Moment hierarchy for the spin-1 Heisenberg model on the columnar dimer square lattice, J = (−1, 0.5, 1)

Spins 1 sit on the infinite columnar dimer square lattice. Its 2D cell has two sites (A1, A2), and A2(−1,0) is A2 shifted by (−1,0) cells. Each cell's four bonds form three symmetry classes:
class 1, J₁ = −1: A1–A2 (making dimers)
class 2, J₂ = 0.5: A1–A2(−1,0) (making dimers)
class 3, J₃ = 1: A1–A1(0,1), A2–A2(0,1) (making chains)
H = Σ J Sᵢ·Sⱼ counts each bond once, with ħ = 1. Bound the ground-state energy per site, e.

Bounds and proved ranges are rounded outwards (lower ends down, upper ends up), and a tiny safety margin can shift even round values. Gaps and percentages come from the printed numbers.

Let c₁, c₂, c₃ be the means of ⟨S·S⟩ over each class. Then e = −0.5 c₁ + 0.25 c₂ + c₃. Adding angular momenta shows −c₁ ≥ −1 on a bond, 2c₃ ≥ −3 on a two-arm star (A1, A1(0,1), A1(0,−1)) and c₂ + 2c₃ ≥ −4 on a three-arm star (A1, A1(0,1), A1(0,−1), A2(−1,0)). Multiplying by 0.5, 0.25 and 0.25 and summing gives e ≥ −2.2500.

Any state bounds e from above. These repeat a unit along the given cell vectors, perhaps with commuting or disjoint gates on top, so that interval arithmetic can evaluate them on the infinite lattice.
optimized unit | repeated by | e ≤
four unentangled spins | (1,1) (0,2) | −1.75 + 10⁻⁶
four spins with 8 commuting gates exp(−iθSᶻSᶻ), one a bond, in local axes | (1,1) (0,2) | −1.9262
one 10-site and two 7-site clusters | (2,−2) (1,5) | −1.9002
one 8-site cluster joined by two 3-site and one 2-site gate | (1,1) (1,−3) | −1.9462

The matrix ⟨P†Q⟩ over any list of operators is positive semidefinite in every state. A ground state averaged over symmetries keeps its energy, so entries can be equated under translations and 4 point operations, and many vanish or coincide by spin symmetries and time reversal. Optimizing over the remaining entries, or moments, is a semidefinite program, whose dual certificate is verified in interval arithmetic. The list is centred on A1, with 1 included, and reach is the sum of an operator's sites' distances from the centre, in bonds. For example, with A1, A2, A2(−1,0) as sites 0 to 2, the matrix's real part, summed over components, includes
P \ Q | S₀ | S₁ | S₂ | iS₀×S₁ | iS₀×S₂
S₀ | 2 | c₁ | c₂ | −c₁ | −c₂
S₁ | c₁ | 2 | ⟨S₁·S₂⟩ | c₁ | 0
S₂ | c₂ | ⟨S₁·S₂⟩ | 2 | 0 | c₂
iS₀×S₁ | −c₁ | c₁ | 0 | 4 − c₁ − ⟨(S₀·S₁)²⟩ | 2⟨S₁·S₂⟩ − Re⟨(S₀·S₁)(S₀·S₂)⟩
iS₀×S₂ | −c₂ | 0 | c₂ | 2⟨S₁·S₂⟩ − Re⟨(S₀·S₁)(S₀·S₂)⟩ | 4 − c₂ − ⟨(S₀·S₂)²⟩

rung | operators added (how many) | moments | e ≥ | relative gap to −1.9462 | uncertified c₁, c₂, c₃ | seconds
1 | Sᵢ to reach 1 (5) | 7 | −3.5001 | 80% | 2.00, −2.00, −2.00 | <0.1
2 | Sᵢ to reach 4 (41) | 64 | −3.5001 | 80% | 2.00, −2.00, −2.00 | <0.1
3 | Sᵢ·Sⱼ on bonds to reach 5 (36) | 153 | −3.5001 | 80% | 2.00, −2.00, −2.00 | <0.1
4 | Sᵢ×Sⱼ on bonds to reach 5 (36) | 311 | −2.0549 | 5.6% | 0.95, −1.08, −1.31 | 0.2
5 | rank-2 SᵢSⱼ on bonds to reach 5 (36) | 311 | −2.0549 | 5.6% | 0.95, −1.08, −1.31 | 0.2
6 | products of spins two steps apart to reach 2 (42) | 667 | −2.0163 | 3.6% | 0.92, −1.05, −1.30 | 0.5
7 | three-spin products to reach 3 (72) | 1304 | −2.0067 | 3.1% | 0.91, −1.04, −1.29 | 1
8 | Sᵢ to reach 8 (145); Sᵢ·Sⱼ on bonds to reach 9 (100); Sᵢ×Sⱼ on bonds to reach 11 (144); rank-2 SᵢSⱼ on bonds to reach 9 (100); products of spins two steps apart to reach 6 (282); three-spin products to reach 5 (136) | 6950 | −1.9921 | 2.4% | 0.91, −1.03, −1.28 | 140
Rank 2 is the symmetric traceless part of the tensor product, and pairs two steps apart get all three products. Three-spin products live on connected triples, as Sᵢ(Sⱼ·Sₖ) and Sᵢ·(Sⱼ×Sₖ). The levels of a bond require −c₁ ≥ −1, but rungs 1, 2 and 3 have −2.00, −2.00 and −2.00. Rung 4 has −0.95.

Starting from rung 7's −2.0067, each group of operators is either dropped or extended by one shell, and the extensions' gains were used to choose rung 8:
operators | e ≥ if dropped | next reach (how many) | moments | e ≥ if extended
Sᵢ | −2.0346 | 5 (61) | 1549 | −2.0029
Sᵢ·Sⱼ on bonds | −2.0103 | 7 (64) | 1449 | −2.0066
Sᵢ×Sⱼ on bonds | −2.0402 | 7 (64) | 1592 | −2.0026
rank-2 SᵢSⱼ on bonds | −2.0067 | 7 (64) | 1737 | −2.0067
products of spins two steps apart | −2.0179 | 4 (138) | 1898 | −2.0044
three-spin products | −2.0163 | 4 (88) | 1526 | −2.0064
Dropping Sᵢ×Sⱼ on bonds costs most, 0.0335 or 55% of that rung's gap. Of the extensions that were run, that of Sᵢ×Sⱼ on bonds gains most, 0.0041 or 6.8% of that rung's gap.

Rung 8 raises the −2.2500 worked out above to −1.9921, with a separate certificate that isn't printed. So −1.9921 ≤ e ≤ −1.9462, which is 0.1962 to 0.2421 below the unentangled state's −1.75. Quantum Monte Carlo on 960 sites at temperature 1/20 gives an uncertified −1.9764 ± 0.0005, 34% of the way from the lower bound to the upper. Minimizing and maximizing a mean under rung 7 and e ≤ −1.9462 bounds it too.
symmetry-averaged mean | rung 8, uncertified | best trial state | proved range
c₁ | 0.911 | 0.868 | 0.694 to 0.998
c₂ | −1.030 | −1.051 | −1.344 to −0.608
c₃ | −1.279 | −1.249 | −1.375 to −1.147
S·S on A1–A2(0,1) (2 steps) | −0.967 | not run | −1.164 to −0.694
S·S on A1–A2(−1,1) (2 steps) | 0.888 | not run | 0.553 to 0.995
S·S on A1–A1(1,1) (3 steps) | 0.829 | not run | ≥ 0.383
S·S on A1–A2(0,2) (3 steps) | 0.860 | not run | not run
S·S on A1–A1(1,2) (4 steps) | −0.820 | not run | not run

At other values of J₂, rung 7 and a state with commuting gates, its repeating unit and angles chosen afresh for each row, give these bounds, beside the rung's uncertified means:
J₂ | e ≥ | e ≤ | relative gap | c₁ | c₂ | c₃ | S·S on A1–A2(0,1)
−0.1 | −1.8243 | −1.7306 | 5.4% | 0.91 | 0.66 | −1.34 | −0.99
0.1 | −1.8252 | −1.7313 | 5.4% | 0.91 | −0.69 | −1.34 | −0.99
0.3 | −1.9079 | −1.8255 | 4.5% | 0.91 | −0.92 | −1.31 | −0.98
0.7 | −2.1156 | −2.0328 | 4.1% | 0.91 | −1.13 | −1.26 | −0.97
0.9 | −2.2324 | −2.1448 | 4.1% | 0.90 | −1.20 | −1.24 | −0.95
1.3 | −2.4845 | −2.3831 | 4.3% | 0.88 | −1.31 | −1.19 | −0.92